Bounds on the magnetization curve of the spin-1/2 Heisenberg antiferromagnet on a bond-depleted square lattice, J = (1, 1, 2/3)

Spins 1/2 sit on an infinite square lattice with 1/8 of its bonds removed. Its 2D cell has four sites (A1, A2, B1, B2), and A2(1,0) is A2 shifted by (1,0) cells. Each cell's seven bonds form three symmetry classes:
class 1, J₁ = 1: A1–A2, A1–A2(1,0) (making chains)
class 2, J₂ = 1: B1–B2 (making dimers)
class 3, J₃ = 2/3: A1–B1(1,1), A1–B2, A2–B1, A2–B2(0,1) (making chains)
H = Σ J Sᵢ·Sⱼ − h Σ Sᶻᵢ counts each bond once, with ħ = 1. Bound the ground-state energy per site e at every h ≥ 0, and the field h* at which all spins become polarized.

Decimal bounds and ranges are rounded outwards (lower ends down, upper ends up). Gaps and the trial energy's size come from the rounded bounds.

Let c₁, c₂, c₃ be the mean of ⟨S·S⟩ over each class, and m that of ⟨Sᶻ⟩, which by site letter is m = (1/2)m(A) + (1/2)m(B). Then e = (1/2)c₁ + (1/4)c₂ + (2/3)c₃ − hm. A piece with total spin T has Tᶻ ≤ T, so any rising line under its levels, plotted against T, is an operator inequality in Tᶻ. Averaged over the piece's symmetry copies, it holds for these means in any state. S₁, S₂, … are a piece's spins as listed, and a sum of spins shares its letter with its quantum number.

The bond A1–A2 has levels −3/4, 1/4 at T = 0, 1, so c₁ ≥ max[−3/4, 2m(A) − 3/4].
The bond B1–B2 likewise gives c₂ ≥ max[−3/4, 2m(B) − 3/4].
The bond A1–B1(1,1) likewise gives c₃ ≥ max[−3/4, m(A) + m(B) − 3/4].
(a) On the four-arm star {A1, A2, B2, A2(1,0), B1(1,1)}, K = S₂+S₃+S₄+S₅ and T = S₁+K give S₁·K = (1/2)T(T+1) − (1/2)K(K+1) − 3/8. Its lowest level for each T is −1, −3/2, 1 at T = 1/2, 3/2, 5/2, and Tᶻ averages to 3m(A) + 2m(B). So
  2c₁ + 2c₃ ≥ max[−3/2, (15/2)m(A) + 5m(B) − 21/4].
(b) On the two-arm star {A1, B2, B1(1,1)}, K = S₂+S₃ and T = S₁+K give S₁·K = (1/2)T(T+1) − (1/2)K(K+1) − 3/8. Its lowest level for each T is −1, 1/2 at T = 1/2, 3/2, and Tᶻ averages to m(A) + 2m(B). So
  2c₃ ≥ max[−1, (3/2)m(A) + 3m(B) − 7/4].
(c) On the square {A1, B1, A2, B2} (opposite corners first), K = S₁+S₂, L = S₃+S₄ and T = K+L give K·L = (1/2)T(T+1) − (1/2)L(L+1) − (1/2)K(K+1). Its lowest level for each T is −2, −1, 1 at T = 0, 1, 2, and Tᶻ averages to 2m(A) + 2m(B). So
  c₁ + c₂ + 2c₃ ≥ max[−2, 2m(A) + 2m(B) − 2, 4m(A) + 4m(B) − 3].

Minimizing e under these, with c₁ ≤ 1/4, c₂ ≤ 1/4, c₃ ≤ 1/4, |m(A)| ≤ 1/2 and |m(B)| ≤ 1/2, gives a broken line:
h | optimal c₁, c₂, c₃ | optimal m(A), m(B) | e ≥
0 to 2/3 | −1/4, −3/4, −1/2 | 0, 0 | −31/48
2/3 to 1 | −1/2, −3/4, −1/4 | 1/8, 0 | −29/48 − (1/16)h
1 to 3 | −1/2, −1/24, −1/4 | 1/8, 17/48 | −41/96 − (23/96)h
above 3 | 1/4, 1/4, 1/4 | 1/2, 1/2 | 17/48 − (1/2)h
As e is concave in h, and its slope is at least −1/2, only the corners need proof, each by a positive combination of the inequalities:
  h = 0: e = (1/4)c₂ + (1/2)(c₁ + c₃) + (1/6)c₃ ≥ −3/16 − 3/8 − 1/12 = −31/48
  h = 2/3: e = (1/12)c₂ + (1/3)(c₁ + c₃) + (1/6)(c₁ + c₂ + 2c₃ − 2m(A) − 2m(B)) ≥ −1/16 − 1/4 − 1/3 = −31/48
  h = 1: e = (1/24)(c₁ − 2m(A)) + (1/24)(c₂ − 2m(B)) + (1/4)(c₁ + c₃) + (5/24)(c₁ + c₂ + 2c₃ − 2m(A) − 2m(B)) ≥ −1/32 − 1/32 − 3/16 − 5/12 = −2/3
  h = 3: e = (1/2)(c₁ − 2m(A)) + (1/4)(c₂ − 2m(B)) + (1/6)(4c₃ − 3m(A) − 6m(B)) ≥ −3/8 − 3/16 − 7/12 = −55/48

Trial states give upper bounds. In the cone state the spins have azimuth 0° at A1, 180° at A2, 0° at B1, 180° at B2, advancing by 0° and 180° per cell along the axes, and one polar angle θ. So e ≤ −(17/48) sin²θ + (17/48) cos²θ − (1/2)h cos θ, which is least at cos θ = (6/17)h, up to 1.
State 1 has all spins up: c₁ = 1/4, c₂ = 1/4, c₃ = 1/4 and m = 1/2, so e ≤ 17/48 − (1/2)h.

The pieces are added one at a time below. Gaps are relative to 0.354, the size of the trial energy at h = 0. The last column is what the inequalities allow once e is at most the trial energy, before that is rounded.
h | e ≥ from bonds | with (a) | with (b) | with (c) | e ≤ | gap | m over its saturated value
0 | −1.063 | −0.688 | −0.646 | −0.646 | −0.354 (cone) | 82% | ≤ 0.53
0.5 | −1.063 | −0.709 | −0.709 | −0.646 | −0.376 (cone) | 76% | ≤ 0.62
1 | −1.063 | −0.771 | −0.771 | −0.667 | −0.442 (cone) | 64% | ≤ 0.71
1.5 | −1.063 | −0.834 | −0.834 | −0.787 | −0.552 (cone) | 66% | ≤ 0.80
2 | −1.063 | −0.924 | −0.914 | −0.907 | −0.707 (cone) | 56% | 0.09 to 0.88
2.5 | −1.105 | −1.070 | −1.030 | −1.027 | −0.905 (cone) | 34% | 0.31 to 0.97

Above h = 3 the lower bound equals the polarized state's energy, so h* ≤ 3. The cone is lower than that state up to h = 17/6. Small tilts εu, with u = −2, 2, −1, 1 on A1, A2, B1, B2 and reversed with each step along the second axis, do better. As Σ(uᵢ − uⱼ)² is 32, 4 and 36 by class, they change a cell's energy by ε²/2 times hΣSᵢuᵢ² − ΣJSᵢSⱼ(uᵢ − uⱼ)² = 5h − 15, which is negative for h < 3. So h* = 3 exactly.